Onsager's bound for 50 line charges in a round harmonic trap

50 classical line charges (or point vortices) move in a plane, each of charge q = 1. A pair at distance r has the energy −qq′ ln r, and the trap gives each particle ρ²/2, where ρ is its distance from the centre. A charge 30 of the same sign is fixed at the centre. Enclose the lowest energy E₀.

Bounds are rounded outwards (lower ones down, upper ones up). Gaps come from the printed bounds.

Onsager's idea is to smear each charge over a disc of radius a. By Newton's theorem that can only lower the repulsions, and it adds the self-energy q²(1/8 − ½ ln a). The result is a charged fluid, whose energy is convex in its density, so it can't lie below the fluid's equilibrium.

The fluid. A layer that encloses the charge y balances at ρ² = y, and adds (y/2)(1 − ln y) per unit charge, whose integral is y²(3/8 − ¼ ln y). Here y runs from 30 to 80, so ρ runs from 5.4772 to 8.9443 and the energy is −4183.4732.

Smearing also raises a particle's trap energy by (1/4)qa². The two costs are least at a² = q, when the disc has the fluid's density, and then total q²(3/8 − ½ ln a). So a = 1, and with the unrounded a each particle costs 0.375. Subtracting 18.7500 gives E₀ ≥ −4202.224.

The best of 300 numerical descents gives −4202.224 ≤ E₀ ≤ −4202.025. Its particles lie at these ρ:
fluid | crystal | 2a | median distance to the nearest particle
5.48–8.94 | 22 at 6.35–6.38, 28 at 8.09–8.10 | 2.00 | 1.79

Overlapping discs account for 12.4% of the gap (uncertified, from unrounded values): 80 pairs within 2.00, the closest at 1.75. The rest is the smeared crystal's energy above the fluid's. Relative to Σq² = 50, the gap is 0.40%. Other shapes, each at its best size, do no better:
smearing | lower bound | gap
hollow rings | −4204.64 | 5.2%
Gaussian clouds | −4203.19 | 2.3%